Intermediate Hamiltonians for a potential that changes its power

In the continuum in three dimensions, H = −∇² + V(r) (ħ = 1, mass ½), with V(r) = 4(1 + r²)^(3/2). Bound the lowest level E with ℓ = 0 and with ℓ = 1, by splitting off a solvable harmonic Hamiltonian H₀ and projecting the rest on N functions. Errors, in brackets, are relative to the kinetic energy.

Bounds are rounded outwards (lower ones down, upper ones up). Errors come from the printed numbers; those marked "under" are worst cases, rounded up.

Write H = H₀ + W with W > 0. By Cauchy–Schwarz, W ≥ Σ|i⟩(B⁻¹)ᵢⱼ⟨j| for any N functions, where Bᵢⱼ = ⟨i|1/W|j⟩. Bazley takes H₀'s lowest eigenstates, so the levels are bounded below by those of an N×N matrix, but capped at the first level of H₀ that is left out. Ritz's upper bound uses ⟨i|W|j⟩ in place of B⁻¹. Integrals and eigenvalues are enclosed in interval arithmetic, and errors are measured from the middle of a validated node count's interval. The tables give that matrix's lowest eigenvalue (the lower end of its enclosure), the cap, and the resulting bounds.

For ℓ = 0, 12.02501057 < E < 12.02501058, with a kinetic energy near 4.27, and the next level is between 23.97777 and 23.97779, with a kinetic energy near 11.0. The base potential 3.9 + 6.25r² leaves W = −3.9 − 6.25r² + 4(1 + r²)^(3/2). H₀'s levels begin 11.4, 21.4 and 31.4, and its first two reduced radial functions are r e^(−5r²/4) and (1 − 5r²/3)r e^(−5r²/4). In the first, ⟨1/W⟩ ≈ 4.62961, whose inverse 0.216001 replaces ⟨W⟩ ≈ 0.713919. For N = 2, with normalized functions, B ≈ [[4.629610, 3.004883], [3.004883, 3.063103]] and B⁻¹ ≈ [[0.594587, −0.583285], [−0.583285, 0.898665]].
N | matrix's lowest | cap | lower | Ritz | lower, next level
1 | 11.616 | 21.4 | 11.61 (9.7%) | 12.114 (2.1%) | 21.4 (23%)
2 | 11.9617 | 31.4 | 11.961 (1.5%) | 12.0268 (0.042%) | 22.3 (15%)
3 | 12.01591 | 41.4 | 12.0159 (0.21%) | 12.02567 (0.015%) | 23.911 (0.61%)
4 | 12.024788 | 51.4 | 12.02478 (0.0054%) | 12.025042 (0.00074%) | 23.924 (0.49%)
6 | 12.025009791 | 71.4 | 12.02500979 (0.000018%) | 12.025010627 (1.2×10⁻⁶%) | 23.97764 (0.0013%)

Lowering the base to 6.25r² − 11 makes W more nearly constant, but lowers the caps. In its lowest state, ⟨1/W⟩ ≈ 0.0643117, whose inverse 15.5493 replaces ⟨W⟩ ≈ 15.6139. For N = 2, with normalized functions, B ≈ [[0.06431170782, 0.003589315873], [0.003589315873, 0.05687279788]] and B⁻¹ ≈ [[15.6042314, −0.984803236], [−0.984803236, 17.6452506]].
N | matrix's lowest | cap | lower | Ritz | lower, next level
1 | 12.0493 | 6.5 | 6.50 (129%) | 12.114 (2.1%) | 6.5 (159%)
2 | 12.024219 | 16.5 | 12.02421 (0.019%) | 12.0268 (0.042%) | 16.5 (68%)
3 | 12.024564 | 26.5 | 12.02456 (0.011%) | 12.02567 (0.015%) | 23.9754 (0.022%)
4 | 12.0249841 | 36.5 | 12.024984 (0.00062%) | 12.025042 (0.00074%) | 23.9757 (0.019%)
6 | 12.0250104971 | 56.5 | 12.025010497 (1.8×10⁻⁶%) | 12.025010628 (1.2×10⁻⁶%) | 23.977752 (under 0.0004%)
The cap sets the lower bound on E at N = 1.
The lowered base gives the better lower bound on E at N = 2, 3, 4 and 6.

For ℓ = 1, 17.71486784 < E < 17.71486786, with a kinetic energy near 7.40, and the next level is between 30.24034 and 30.24036, with a kinetic energy near 14.5. With the base 3.9 + 6.25r², H₀'s levels begin 16.4, 26.4 and 36.4, and its first two reduced radial functions are r²e^(−5r²/4) and (1 − r²)r²e^(−5r²/4). In the first, ⟨1/W⟩ ≈ 2.17613, whose inverse 0.459531 replaces ⟨W⟩ ≈ 1.56962. For N = 2, with normalized functions, B ≈ [[2.17613, 1.76660], [1.76660, 2.14037]] and B⁻¹ ≈ [[1.39270, −1.14950], [−1.14950, 1.41597]].
N | matrix's lowest | cap | lower | Ritz | lower, next level
1 | 16.8595 | 26.4 | 16.85 (12%) | 17.97 (3.4%) | 26.4 (26%)
2 | 17.6626 | 36.4 | 17.662 (0.71%) | 17.7162 (0.018%) | 27.9 (16%)
3 | 17.6958 | 46.4 | 17.695 (0.27%) | 17.7162 (0.018%) | 30.163 (0.53%)
4 | 17.71381 | 56.4 | 17.7138 (0.014%) | 17.71500 (0.0018%) | 30.171 (0.48%)
6 | 17.71486585 | 76.4 | 17.7148658 (0.000028%) | 17.714867899 (under 8×10⁻⁷%) | 30.23965 (0.0048%)

Lowering the base to 6.25r² − 11 makes W more nearly constant, but lowers the caps. In its lowest state, ⟨1/W⟩ ≈ 0.0613810, whose inverse 16.2917 replaces ⟨W⟩ ≈ 16.4696. For N = 2, with normalized functions, B ≈ [[0.061381044, 0.0056315371], [0.0056315371, 0.053127235]] and B⁻¹ ≈ [[16.451672, −1.7438928], [−1.7438928, 19.007592]].
N | matrix's lowest | cap | lower | Ritz | lower, next level
1 | 17.7917 | 11.5 | 11.50 (84%) | 17.97 (3.4%) | 11.5 (129%)
2 | 17.713963 | 21.5 | 17.71396 (0.012%) | 17.7162 (0.018%) | 21.5 (60%)
3 | 17.713986 | 31.5 | 17.71398 (0.012%) | 17.7162 (0.018%) | 30.2366 (0.026%)
4 | 17.714756 | 41.5 | 17.71475 (0.0016%) | 17.71500 (0.0018%) | 30.2380 (0.016%)
6 | 17.714867736 | 61.5 | 17.71486773 (1.6×10⁻⁶%) | 17.714867902 (under 9×10⁻⁷%) | 30.24023 (0.00083%)
The cap sets the lower bound on E at N = 1.
The lowered base gives the better lower bound on E at N = 2, 3, 4 and 6.